What does it cost to align the spins of W⁶⁷⁺?

W⁶⁷⁺ (nitrogen-like tungsten) has 7 electrons and a fixed nucleus, with H = Σᵢ(−½∇ᵢ² − 74/rᵢ) + W (continuum, nonrelativistic, atomic units), where W sums 1/rᵢⱼ over 21 pairs. Bound the lowest energy E(S) at total spin S = 1/2, 3/2, 5/2 and 7/2, and compare it with the ground state's, E₀.

Bounds, including those on the percentage cost of full polarization, are rounded outwards (lower ones down, upper ones up). Gaps and percentages come from the printed numbers.

The Hartree–Fock determinant 1s² 2s² 2p³ ⁴S° gives E₀ ≤ −8581.3. A multiplet of spin S or more has a component with 7/2 + S electrons up and 7/2 − S down, which fill levels separately. Without W, shell n holds n² of each at −2738/n²:

S | up, by shell | down, by shell | Σ 1/(2n²) | E(S) ≥
1/2 | 1 + 3 | 1 + 2 | 13/8 | −8898.5
3/2 | 1 + 4 | 1 + 1 | 13/8 | −8898.5
5/2 | 1 + 4 + 1 | 1 | 14/9 | −8518.3
7/2 | 1 + 4 + 2 | 0 | 10/9 | −6084.5

This already excludes S ≥ 5/2 for the ground state. Smearing the 7 electrons to Gaussians of width s lowers their repulsion, and their difference from a screening charge (charges q shaped like exp(−r²/a²)) has a positive Coulomb energy. Dropping that square gives Onsager's inequality W ≥ Σᵢu(rᵢ) − D, with u(r) = maxₛ[Σq erf(r/√(a² + s²))/r − 1/(√(2π)s)] and D = ΣΣqq′/√(π(a² + a′²)). That leaves independent electrons, whose lowest levels we add up. In −½∇² − 74/r + u with no condition on the spin, (q, a) = (1.51, 0.02), (2.52, 0.05), (2.95, 0.093) gives D ≤ 345.50 and, per electron, the lower bounds 1s² −2621.87, 2s² −616.73, 2p³ −608.76, so E₀ ≥ −8303.48 − 345.50 ≥ −8649.0.

Refitting the screening for each S, and taking a determinant of that spin, brackets each excitation energy:

S | determinant | E(S) ≤ | E(S) ≥ | E(S) − E₀
1/2 | 1s² 2s² 2p³ | −8579.0 | −8649.0 | 0 to 70.0
3/2 | 1s² 2s² 2p³ | −8581.3 | −8649.0 | 0 to 67.7
5/2 | 1s² 2s 2p³ 3s | −8238.4 | −8297.8 | 283.5 to 410.6
7/2 | 1s 2s 2p³ 3s 3p | −5888.2 | −5921.7 | 2659.6 to 2760.8

Here are the certificates for three of these rows. For S = 3/2, (q, a) = (1.48, 0.02), (2.21, 0.047), (3.29, 0.09) and D ≤ 345.79 (the unrounded sum of self-energies near 43.7, 41.5, 48.0 and cross terms near 72.3, 59.6, 80.8). For S = 5/2, (q, a) = (1.68, 0.021), (3.35, 0.059), (1.93, 0.15) and D ≤ 310.23 (the unrounded sum of self-energies near 53.6, 75.9, 9.91 and cross terms near 101, 24.2, 45.3). For S = 7/2, (q, a) = (1.19, 0.029), (3.23, 0.067), (2.54, 0.17) and D ≤ 226.59 (the unrounded sum of self-energies near 19.5, 62.1, 15.1 and cross terms near 59.4, 19.8, 50.7). Lower bounds on the filled levels:

subshell | S = 3/2 | S = 5/2 | S = 7/2
1s | 1↑ 1↓ −2621.78 | 1↑ 1↓ −2629.11 | 1↑ −2656.30
2s | 1↑ 1↓ −616.71 | 1↑ −620.77 | 1↑ −628.83
2p | 3↑ −608.74 | 3↑ −613.44 | 3↑ −623.63
3s | empty | 1↑ −268.26 | 1↑ −270.63
3p | empty | empty | 1↑ −268.44

So E(3/2) ≥ −8303.20 − 345.79 ≥ −8649.0, E(5/2) ≥ −7987.57 − 310.23 ≥ −8297.8 and E(7/2) ≥ −5695.09 − 226.59 ≥ −5921.7. As −8297.8 > −8581.3, every ground state of W⁶⁷⁺ has S ≤ 3/2. Between neighbouring rows the bounds prove E(3/2) < E(5/2) and E(5/2) < E(7/2).

Each gap, split by evaluating the steps in the determinant, against its exchange energy X (uncertified):

S | gap | smearing loss | dropped square | the rest | X | gap/X
1/2 | 70.0 | 35.5 | 34.2 | 0.3 | 90.4 | 0.77
3/2 | 67.7 | 33.9 | 33.5 | 0.3 | 92.7 | 0.73
5/2 | 59.4 | 29.5 | 29.7 | 0.2 | 89.9 | 0.66
7/2 | 33.5 | 13.9 | 19.4 | 0.2 | 72.5 | 0.46

From S = 1/2 to 7/2 the antiparallel pairs, which no Fermi hole keeps apart, go from 12 to 0, and the smearing loss from 39% to 19% of X. Full polarization costs between 30.9% and 32.0% of the total binding energy.